Bazley against Temple for masses 1.2, 1 and 50 and charges −1, −1 and 2

In the 3D continuum (ħ = 1), three particles with masses 1.2, 1 and 50 and charges −1, −1 and 2 have
H = 5p₁²/12 + p₂²/2 + p₃²/100 + 1/r₁₂ − 2/r₁₃ − 2/r₂₃.
E is the bottom of the spectrum at zero total momentum.

Final and intermediate bounds are rounded outwards (lower ones down, upper ones up), with the masses around a fixed centre rounded up. Gaps come from the printed bounds.

1. Bazley's projection. Since p₃² = (p₁ + p₂)² = p₁²/5 − p₂²/4 + (5/4)(0.8p₁ + p₂)², the kinetic energy is at least that of masses 1.20 and 1.01 around a fixed centre. Without 1/r₁₂ the ground state is exp(−2.4r₁₃ − 2.02r₂₃), at −2.4 − 2.02 = −4.42, and the next level is 1.515 higher. That alone gives E ≥ −4.42. The bare ground state has ⟨r₁₂⟩ = 3/4.8 + 3/4.04 − (3·2.4² + 7·2.4·2.02 + 3·2.02²)/(2·4.42³) ≤ 1.001, so by Cauchy–Schwarz 1/r₁₂ is at least 1/1.001 times its projector. That lifts this one state and leaves the next level where it is.
E ≥ −4.42 + min(1/1.001, 1.515) ≥ −3.421. It also shows that H's second level is at least −2.905.

2. Screened exponents. For ψ = exp(−2.1r₁₃ − 1.5r₂₃),
Hψ/ψ = −3.0291 − 0.208/r₁₃ − 0.47/r₂₃ + 1/r₁₂ − 0.063·cos θ, with θ the angle at 3.
1/r₁₃ has mean and standard deviation 2.1, and 1/r₂₃ has 1.5; cos θ has mean 0 and variance 1/3. These are independent. Particle 2's cloud has the potential 1/r − (1.5 + 1/r)e^(−3r), and ⟨1/r₁₂²⟩ = ∫k dk/((1 + k²/17.64)(1 + k²/9))².
⟨1/r₁₂⟩ = 2.1·1.5·(2.1² + 3·2.1·1.5 + 1.5²)/3.6³ ≈ 1.087674
⟨1/r₁₂²⟩ = 2·3.15²·6.66/2.16² − 8·3.15⁴·ln(2.1/1.5)/2.16³ ≈ 2.030279, so Var(1/r₁₂) ≈ 0.84724
⟨1/(r₁₂r₁₃)⟩ = 2.1²·1.5·5.1/3.6² = 2.603125, so their covariance is about 0.31901
⟨1/(r₁₂r₂₃)⟩ = 1.5²·2.1·5.7/3.6² = 2.078125, so their covariance is about 0.44661
⟨cos θ/r₁₂⟩ = 3.15²/3.6³ ≈ 0.21267
H's mean is −3.0291 − 0.208·2.1 − 0.47·1.5 + 1.087674, between −3.084 and −3.083, so E ≤ −3.083. Its variance, about (0.208·2.1)² + (0.47·1.5)² + 0.063²/3 + 0.84724 − 0.416·0.31901 − 0.94·0.44661 − 0.126·0.21267, is at most 0.9571.
Temple's inequality, mean − variance/(second level − mean), gives E ≥ −3.084 − 0.9571/(3.083 − 2.905) ≥ −8.461.

3. Retuned exponents, aimed at Temple's bound. For ψ = exp(−2.19r₁₃ − 1.55r₂₃),
Hψ/ψ = −3.271611 − 0.1312/r₁₃ − 0.419/r₂₃ + 1/r₁₂ − 0.06789·cos θ.
1/r₁₃ has mean and standard deviation 2.19, and 1/r₂₃ has 1.55.
⟨1/r₁₂⟩ = 2.19·1.55·(2.19² + 3·2.19·1.55 + 1.55²)/3.74³ ≈ 1.127881
⟨1/r₁₂²⟩ = 2·3.3945²·7.1986/2.3936² − 8·3.3945⁴·ln(2.19/1.55)/2.3936³ ≈ 2.183813, so Var(1/r₁₂) ≈ 0.91170
⟨1/(r₁₂r₁₃)⟩ = 2.19²·1.55·5.29/3.74² ≈ 2.811463, so their covariance is about 0.34140
⟨1/(r₁₂r₂₃)⟩ = 1.55²·2.19·5.93/3.74² ≈ 2.230586, so their covariance is about 0.48237
⟨cos θ/r₁₂⟩ = 3.3945²/3.74³ ≈ 0.22026
H's mean is −3.271611 − 0.1312·2.19 − 0.419·1.55 + 1.127881, between −3.081 and −3.080, so E ≤ −3.080. Its variance, about (0.1312·2.19)² + (0.419·1.55)² + 0.06789²/3 + 0.91170 − 0.2624·0.34140 − 0.838·0.48237 − 0.13578·0.22026, is at most 0.8939.
Temple's inequality gives E ≥ −3.081 − 0.8939/(3.080 − 2.905) = −8.189.

Result: −3.421 ≤ E ≤ −3.083. Relative to the trial state's total binding, 3.083, the gaps are 43.4% (no repulsion), 11.0% (Bazley), 174% (Temple, screened exponents) and 166% (Temple, retuned exponents). A large basis gives −3.137 (uncertified), 0.284 above the lower bound and 0.054 below the upper. By Eckart's inequality, the ground state's weight in exp(−2.1r₁₃ − 1.5r₂₃) is at least (3.083 − 2.905)/(3.421 − 2.905) ≥ 0.34.

Second case. Three particles with masses 1.2, 1 and 50 and charges −3/4, −1 and 2 have
H = 5p₁²/12 + p₂²/2 + p₃²/100 + 3/(4r₁₂) − 3/(2r₁₃) − 2/r₂₃.

1. Bazley's projection. Dropping p₃²/100 leaves the masses 1.2 and 1 around a fixed centre. Without 3/(4r₁₂) the ground state is exp(−1.8r₁₃ − 2r₂₃), at −1.35 − 2 = −3.35, and the next level is 1.0125 higher. That alone gives E ≥ −3.35. The bare ground state has ⟨r₁₂⟩ = 3/3.6 + 3/4 − (3·1.8² + 7·1.8·2 + 3·2²)/(2·3.8³) ≤ 1.156, so by Cauchy–Schwarz 3/(4r₁₂) is at least (3/4)/1.156 times its projector.
E ≥ −3.35 + min((3/4)/1.156, 1.0125) ≥ −2.7013. It also shows that H's second level is at least −2.3375.

2. Screened exponents. For ψ = exp(−1.4r₁₃ − 1.8r₂₃),
Hψ/ψ = −3733/1500 − 229/(750r₁₃) − 0.164/r₂₃ + 3/(4r₁₂) − 0.0504·cos θ, with θ the angle at 3.
1/r₁₃ has mean and standard deviation 1.4, and 1/r₂₃ has 1.8; cos θ has mean 0 and variance 1/3. These are independent. Particle 2's cloud has the potential 1/r − (1.8 + 1/r)e^(−3.6r), and ⟨1/r₁₂²⟩ = ∫k dk/((1 + k²/7.84)(1 + k²/12.96))².
⟨1/r₁₂⟩ = 1.4·1.8·(1.4² + 3·1.4·1.8 + 1.8²)/3.2³ ≈ 0.981299
⟨1/r₁₂²⟩ = 2·2.52²·5.2/1.28² − 8·2.52⁴·ln(1.8/1.4)/1.28³ ≈ 1.64857, so Var(1/r₁₂) ≈ 0.68562
⟨1/(r₁₂r₁₃)⟩ = 1.4²·1.8·5/3.2² ≈ 1.72266, so their covariance is about 0.34884
⟨1/(r₁₂r₂₃)⟩ = 1.8²·1.4·4.6/3.2² ≈ 2.03766, so their covariance is about 0.27132
⟨cos θ/r₁₂⟩ = 2.52²/3.2³ ≈ 0.19380
H's mean is −3733/1500 − (229/750)·1.4 − 0.164·1.8 + (3/4)·0.981299, between −2.4754 and −2.4753, so E ≤ −2.4753. Its variance, about ((229/750)·1.4)² + (0.164·1.8)² + 0.0504²/3 + (9/16)·0.68562 − 0.458·0.34884 − 0.246·0.27132 − 0.0756·0.19380, is at most 0.4153.
Temple's inequality, mean − variance/(second level − mean), gives E ≥ −2.4754 − 0.4153/(2.4753 − 2.3375) ≥ −5.4892.

3. Retuned exponents, aimed at Temple's bound. For ψ = exp(−1.44r₁₃ − 1.86r₂₃),
Hψ/ψ = −2.649132 − 0.2712/r₁₃ − 0.1028/r₂₃ + 3/(4r₁₂) − 0.053568·cos θ.
1/r₁₃ has mean and standard deviation 1.44, and 1/r₂₃ has 1.86.
⟨1/r₁₂⟩ = 1.44·1.86·(1.44² + 3·1.44·1.86 + 1.86²)/3.3³ ≈ 1.011259
⟨1/r₁₂²⟩ = 2·2.6784²·5.5332/1.386² − 8·2.6784⁴·ln(1.86/1.44)/1.386³ ≈ 1.750972, so Var(1/r₁₂) ≈ 0.72833
⟨1/(r₁₂r₁₃)⟩ = 1.44²·1.86·5.16/3.3² ≈ 1.827510, so their covariance is about 0.37130
⟨1/(r₁₂r₂₃)⟩ = 1.86²·1.44·4.74/3.3² ≈ 2.168397, so their covariance is about 0.28746
⟨cos θ/r₁₂⟩ = 2.6784²/3.3³ ≈ 0.19962
H's mean is −2.649132 − 0.2712·1.44 − 0.1028·1.86 + (3/4)·1.011259, between −2.4725 and −2.4724, so E ≤ −2.4724. Its variance, about (0.2712·1.44)² + (0.1028·1.86)² + 0.053568²/3 + (9/16)·0.72833 − 0.4068·0.37130 − 0.1542·0.28746 − 0.080352·0.19962, is at most 0.3884.
Temple's inequality gives E ≥ −2.4725 − 0.3884/(2.4724 − 2.3375) ≥ −5.3517.

Result: −2.7013 ≤ E ≤ −2.4753. Relative to the trial state's total binding, 2.4753, the gaps are 35.3% (no repulsion), 9.1% (Bazley), 122% (Temple, screened exponents) and 116% (Temple, retuned exponents). A large basis gives −2.5059 (uncertified). By Eckart's inequality, the ground state's weight in exp(−1.4r₁₃ − 1.8r₂₃) is at least (2.4753 − 2.3375)/(2.7013 − 2.3375) ≥ 0.37.